A one-dimensional cluster ABCD with contact forces

The real line holds one particle A of mass 3, one particle B of mass 1, one particle C of mass 5 and one particle D of mass 1. H = Σpᵢ²/2mᵢ + Σgᵢⱼδ(xᵢ − xⱼ) over six pairs (ħ = 1), where g(AB) = −1, g(AC) = −1, g(AD) = 1, g(BC) = −1, g(BD) = −3 and g(CD) = 0. Is ABCD stable, and where is the bottom E of its spectrum?

Decimal bounds, including those on the margin of stability, are rounded outwards (lower ones down, upper ones up). Percentages come from the printed bounds.

A pair of reduced mass μ has the cusp exp(−κ|x|), with κ = −μg: κ(AB) = 1 × 3/4 = 3/4, κ(AC) = 1 × 15/8 = 15/8, κ(AD) = −1 × 3/4 = −3/4, κ(BC) = 1 × 5/6 = 5/6, κ(BD) = 3 × 1/2 = 3/2 and κ(CD) = 0 × 5/6 = 0. So AB is bound at −½ × 3/4 × 1 = −3/8, AC is bound at −½ × 15/8 × 1 = −15/16, BC is bound at −½ × 5/6 × 1 = −5/12 and BD is bound at −½ × 3/2 × 3 = −9/4.

Hall–Post: the internal kinetic energy is the sum of the pairs' relative ones with weights (mᵢ + mⱼ)/10, and each weight divides that pair's energy. Dropping the AD repulsion leaves E ≥ −(3/8)/(2/5) − (15/16)/(4/5) − (5/12)/(3/5) − (9/4)/(1/5) = −8095/576 ≥ −14.0539.

Barta: E is at least the least Hψ/ψ of any positive ψ. The product ψ of the six cusps cancels every δ, and decays in each gap at the rate a = Σκ of the pairs spanning it. With vᵢ = −∂ᵢ ln ψ/mᵢ, the twelve orderings up to reflection have
ordering | a | v | Hψ/ψ = −Σ½mv² | probability, rounded to sum to 1
ABCD | 15/8, 83/24, 3/4 | −5/8, −19/12, 13/24, 3/4 | −137/48 | 0.0812
ABDC | 15/8, 83/24, 65/24 | −5/8, −19/12, 3/4, 13/24 | −137/48 | 0.0225
ACBD | 15/8, 5/6, 3/4 | −5/8, 5/24, 1/12, 3/4 | −47/48 | 0.3371
ACDB | 15/8, 5/6, 37/12 | −5/8, 5/24, −9/4, 37/12 | −383/48 | 0.0820
ADBC | 15/8, 33/8, 65/24 | −5/8, −9/4, 17/12, 13/24 | −233/48 | 0.0188
ADCB | 15/8, 33/8, 37/12 | −5/8, −9/4, 5/24, 37/12 | −383/48 | 0.0166
BACD | 37/12, 83/24, 3/4 | −37/12, −1/8, 13/24, 3/4 | −139/24 | 0.0494
BADC | 37/12, 83/24, 65/24 | −37/12, −1/8, 3/4, 13/24 | −139/24 | 0.0137
BCAD | 37/12, 33/8, 3/4 | −37/12, −5/24, 9/8, 3/4 | −169/24 | 0.0414
BDAC | 37/12, 5/6, 65/24 | −37/12, 9/4, −5/8, 13/24 | −413/48 | 0.0568
CABD | 65/24, 5/6, 3/4 | −13/24, 5/8, 1/12, 3/4 | −77/48 | 0.2334
CBAD | 65/24, 33/8, 3/4 | −13/24, −17/12, 9/8, 3/4 | −47/12 | 0.0471
The least value, in BDAC, proves E ≥ −413/48 ≥ −8.6042. The probabilities go as 1/Πa, and averaging with their unrounded values gives E ≤ −11191/3488 ≤ −3.2084.

The v need not be a gradient. Squaring ∂ᵢ + mᵢvᵢ proves E ≥ −max Σ½mv² whenever the separation speeds of two neighbours, before and after their exchange, add up to at least −2g: 2 for AB, 2 for AC, −2 for AD, 2 for BC, 6 for BD and 0 for CD. The optimum rounds to this, with v reversed and negated in mirror images.
ordering | v | Σ½mv²
ABCD | −1.06, −1.32, 0.67, 1.15 | 4.3401
ABDC | −0.86, −1.78, 1.12, 0.64 | 4.3448
ACBD | −0.96, 0.08, 0.09, 2.43 | 4.3549
ACDB | −0.68, 0.28, −1.49, 2.17 | 4.3541
ADBC | −0.62, −2.19, 0.91, 0.63 | 4.38095
ADCB | −0.31, −1.71, 0.06, 2.34 | 4.353
BACD | −2.55, −0.29, 0.58, 0.53 | 4.35885
BADC | −2.78, 0.14, 0.35, 0.4 | 4.35485
BCAD | −2.38, −0.17, 0.96, 0.36 | 4.35165
BDAC | −2.02, 1.61, −0.6, 0.44 | 4.36025
CABD | −0.68, 0.28, 0.11, 2.48 | 4.35485
CBAD | −0.72, −0.93, 1.24, 0.81 | 4.3629
In ACDB, for instance, AC has 0.96 + 1.04 = 2 with CADB, CD has −1.77 + 1.77 = 0 with ADCB and DB has 3.66 + 2.34 = 6 with ACBD. Hence E ≥ −4.38095.

For an upper bound, let the rate in a gap depend freely on the two groups that it separates: a = 2.3 for A–BCD, 2.6 for B–ACD, 3 for C–ABD, 1.6 for D–ABC, 3.8 for AB–CD, 1.5 for AC–BD and 4.1 for AD–BC.
ordering | probability | v | Σ½mv² | contacts Σga
ABCD | 0.0786 | −23/30, −1.5, 0.44, 1.6 | 3.771 | −2.3 − 3.8 = −6.1
ABDC | 0.0419 | −23/30, −1.5, 0.8, 0.6 | 3.227 | −2.3 − 11.4 = −13.7
ACBD | 0.1992 | −23/30, 0.16, −0.1, 1.6 | 2.231 | −2.3 − 1.5 − 4.8 = −8.6
ACDB | 0.1226 | −23/30, 0.16, −1.1, 2.6 | 4.931 | −2.3 − 7.8 = −10.1
ADBC | 0.0389 | −23/30, −1.8, 1.1, 0.6 | 4.007 | 2.3 − 12.3 − 3 = −13
ADCB | 0.0449 | −23/30, −1.8, 0.3, 2.6 | 6.107 | 2.3 − 2.6 = −0.3
BACD | 0.0696 | −2.6, −0.4, 0.44, 1.6 | 5.384 | −2.6 − 3.8 = −6.4
BADC | 0.0371 | −2.6, −0.4, 0.8, 0.6 | 4.840 | −2.6 + 3.8 = 1.2
BCAD | 0.0645 | −2.6, −0.3, 5/6, 1.6 | 5.927 | −2.6 − 4.1 + 1.6 = −5.1
BDAC | 0.0940 | −2.6, 1.1, −0.5, 0.6 | 5.260 | −7.8 + 1.5 − 3 = −9.3
CABD | 0.1528 | −0.6, 0.5, −0.1, 1.6 | 2.560 | −3 − 1.5 − 4.8 = −9.3
CBAD | 0.0559 | −0.6, −1.1, 5/6, 1.6 | 3.827 | −3 − 4.1 + 1.6 = −5.5
The unrounded entries give E ≤ −3.9106, and sums of 3, 8 and 24 such functions give −3.9668, −4.0171 and −4.0308 (1.2 s).

Against E ≤ −4.0308, relative gaps are 249% for Hall–Post, 113% for Barta and 8.1% for the unrounded v, whose bound is −4.3554 (30 ms). Dropping the AD repulsion lowers that to −4.912. Uncertified, the optimum's multipliers (and the trial state) give probability 0.136 (0.178) to ACBD, 0.115 (0.143) to CABD and 0.152 (0.127) to ACDB, the trial state's three likeliest orderings, while ⟨δ⟩ is 1.22 (1.07) for AB, 2.06 (2.03) for AC, 0.30 (0.58) for AD, 1.34 (1.21) for BC, 1.47 (1.45) for BD and 0.48 (0.76) for CD.

The same bound on the fragments gives thresholds of −51/16 for AC + BD, at least −2.8759 for A + BCD, at least −2.4786 for C + ABD, at least −2.2562 for D + ABC, at least −0.9376 for B + ACD, −5/12 for AD + BC and −3/8 for AB + CD. So ABCD is stable, by at least 0.8433 and at most 1.1679, against AC + BD.